Two qubits, and two modes with transverse and longitudinal coupling

With Pauli matrices X, Y, Z and untruncated oscillators a and b, in units of a's quantum,
H = 0.25(Z₁ + Z₂) + a†a + 1.5b†b + (0.6X₁ + 0.3X₂)(a + a†) + 0.5Z₂(b + b†).
Bound the ground energy E from below, by sums of squares and by constraints on the ground state's moments.

Bounds are rounded outwards (lower ones down, upper ones up). Gaps and percentages come from the printed numbers, unless stated otherwise.

H is real and commutes with Z₁Z₂(−1)^(a†a). A Ritz state with up to 10 quanta gives E ≤ −1.08649605, which is S ≈ 0.586 below the uncoupled level at −0.500. Dropping the squares A†A with A = 0.6X₁ + 0.3X₂ + a and 1.5A†A with A = (1/3)Z₂ + b leaves −37/60 + 0.25(Z₁ + Z₂) − 0.36X₁X₂, so E ≥ −1.2328, a gap of 0.25 S.

Any other squares A†A may be dropped too, if what remains acts on the qubits alone. Letting A combine a, a†, b, b† and qubit operators of the same symmetry gives −1.1306, closing 70% of that gap. Further terms in A, the best pair first, with the runners-up in brackets:
iY₂b and iY₂b†: −1.1162, 80% closed (in their place, the pair with iY₂a would reach about −1.1162 and that with Z₁a −1.1173).
X₁X₂a and X₁X₂a†: −1.0991, 91% closed (in their place, the pair with Z₁a would reach about −1.1007 and that with Y₁Y₂a −1.1027).
Z₁Z₂a and Z₁Z₂a†: −1.0934, 95% closed (in their place, the pair with Y₁Y₂a would reach about −1.0950 and that with Z₁a −1.0951).
iY₁Z₂b and iY₁Z₂b†: −1.0919, 96% closed (in their place, the pair with Y₁Y₂a would reach about −1.0921 and that with X₂b −1.0923).
Y₁Y₂a and Y₁Y₂a†: −1.0902, 97% closed (in their place, the pair with X₁Z₂b would reach about −1.0904 and that with iY₁X₂a −1.0911).

Pruned and rounded, such a certificate is H = R + Σ Qᵢⱼvᵢ†vⱼ, with Q positive semidefinite and given by its lower triangle:
v = (X₁, X₂, X₁Z₂, Z₁X₂, a, a†, iY₂b, iY₂b†, X₁X₂a, X₁X₂a†),
Q = [0.408; 0.044, 0.441; 0.125, −0.016, 0.091; −0.009, 0.125, 0, 0.069; 0.456, 0.258, 0.026, 0.038, 0.827; −0.054, −0.054, −0.026, −0.038, −0.067, 0.035; 0.012, −0.471, −0.032, 0.002, −0.005, −0.055, 1.481; 0.012, −0.029, 0.032, −0.002, −0.055, −0.005, 0, 0.019; 0.048, 0.099, 0.04, 0.058, 0.044, −0.044, −0.012, 0.012, 0.069; 0.048, 0.099, 0.04, 0.058, 0.044, −0.044, −0.012, 0.012, 0.067, 0.069].
Expanding reproduces H's terms with oscillators, for example:
X₁a: 0.456 − 0.054 + 0.099 + 0.099 = 0.6
X₂a: 0.048 + 0.048 + 0.258 − 0.054 = 0.3
Z₂b: 0.471 + 0.029 = 0.5
a†a: 0.827 + 0.035 + 0.069 + 0.069 = 1
b†b: 1.481 + 0.019 = 1.5
iY₁a: 0.058 − 0.058 = 0
iY₂a: 0.04 − 0.04 = 0
X₁Z₂a: 0.026 − 0.026 = 0
Z₁X₂a: 0.038 − 0.038 = 0
X₁X₂b: −0.032 + 0.032 = 0
What remains is R = −1.132, so E ≥ −1.132. This short version closes 69% of the first gap.

Allowing every A that is linear in the oscillators is the same as minimizing ⟨H⟩ over moments of degree 2 with all ⟨A†A⟩ ≥ 0, and gives −1.0878. An eigenstate also has ⟨[H, O]⟩ = 0, which that optimum violates. Of the most violated cases, these four gain most, with shares from unrounded bounds:
[H, Z₂b] = −0.5 − 1.5Z₂b − 0.6i(Y₂ab + Y₂a†b) has the mean 0.0077. Imposed alone, it closes 2.2% of what is left.
[H, X₁Z₂a] = −0.6Z₂ − 0.3iX₁Y₂ − X₁Z₂a + 0.5iY₁Z₂a − 0.6i(X₁Y₂a² + X₁Y₂a†a) has the mean −0.0069. Imposed alone, it closes 2.1% of what is left.
[H, X₁a] = −0.6 − 0.3X₁X₂ − X₁a + 0.5iY₁a has the mean 0.0048. Imposed alone, it closes 1.7% of what is left.
[H, Z₁X₂a] = −0.3Z₁ − 0.6iY₁X₂ − Z₁X₂a + 0.5iZ₁Y₂a − 1.2i(Y₁X₂a² + Y₁X₂a†a) + i(Z₁Y₂ab + Z₁Y₂b†a) has the mean −0.0060. Imposed alone, it closes under 1% of what is left.
A ground state has ⟨O†[H, O]⟩ ≥ 0 as well, since O cannot lower its energy. The cases that limit the fourth moments are
O = a²: ⟨1.2X₁a†²a + 0.6X₂a†²a + 2a†²a²⟩ ≤ 0.
O = ab: ⟨0.5Z₂a†b†a + 0.6X₁a†b†b + 0.3X₂a†b†b + 2.5a†b†ab⟩ ≤ 0.
O = b²: ⟨Z₂b†²b + 3b†²b²⟩ ≤ 0.

In the table O runs over the products whose commutator fits the degree, and ⟨Oᵢ†[H, Oⱼ]⟩ is a positive matrix.
constraints | moments | lower bound | gap/S | time
degree 2: squares | 65 | −1.0878 | 0.0022 | 20 ms
and [H, O] | 65 | −1.08735 | 0.0015 | 20 ms
and O†[H, O] | 65 | −1.08735 | 0.0015 | 40 ms
degree 4: squares alone | 291 | −1.0878 | 0.0022 | 0.2 s
and O†[H, O] for O = a², ab, b² | 291 | −1.086521 | 4.3e-5 | 0.2 s
and [H, O] | 291 | −1.086507 | 1.9e-5 | 0.2 s
and O†[H, O] | 291 | −1.08649607 | 3.4e-8 | 0.9 s
Squares of degree 4 alone gain nothing, as their quartic terms cannot cancel. The solver's residuals are bounded with the ground state's ‖aᵏψ‖ ≤ 0.9ᵏ and ‖bᵏψ‖ ≤ (1/3)ᵏ, which follow from taking those powers for O. Maximizing ⟨H⟩ under the last row's constraints gives E ≤ −1.0864957 with no trial state.

With ⟨H⟩ held below the Ritz bound, the sixth row encloses these moments of the equal mixture of ground states:
moment | first row's optimum (uncertified) | proved
⟨Z₁⟩ | −0.511 | [−0.5102, −0.5099]
⟨Z₂⟩ | −0.698 | [−0.7017, −0.7015]
⟨X₁a⟩ | −0.681 | [−0.6762, −0.6761]
⟨X₂a⟩ | −0.546 | [−0.5433, −0.5432]
⟨Z₂b⟩ | −0.263 | [−0.2609, −0.2608]
⟨a²⟩ | 0.572 | [0.5686, 0.5688]
⟨a†a⟩ | 0.510 | [0.5035, 0.5037]
⟨b†b⟩ | 0.075 | [0.0739, 0.0740]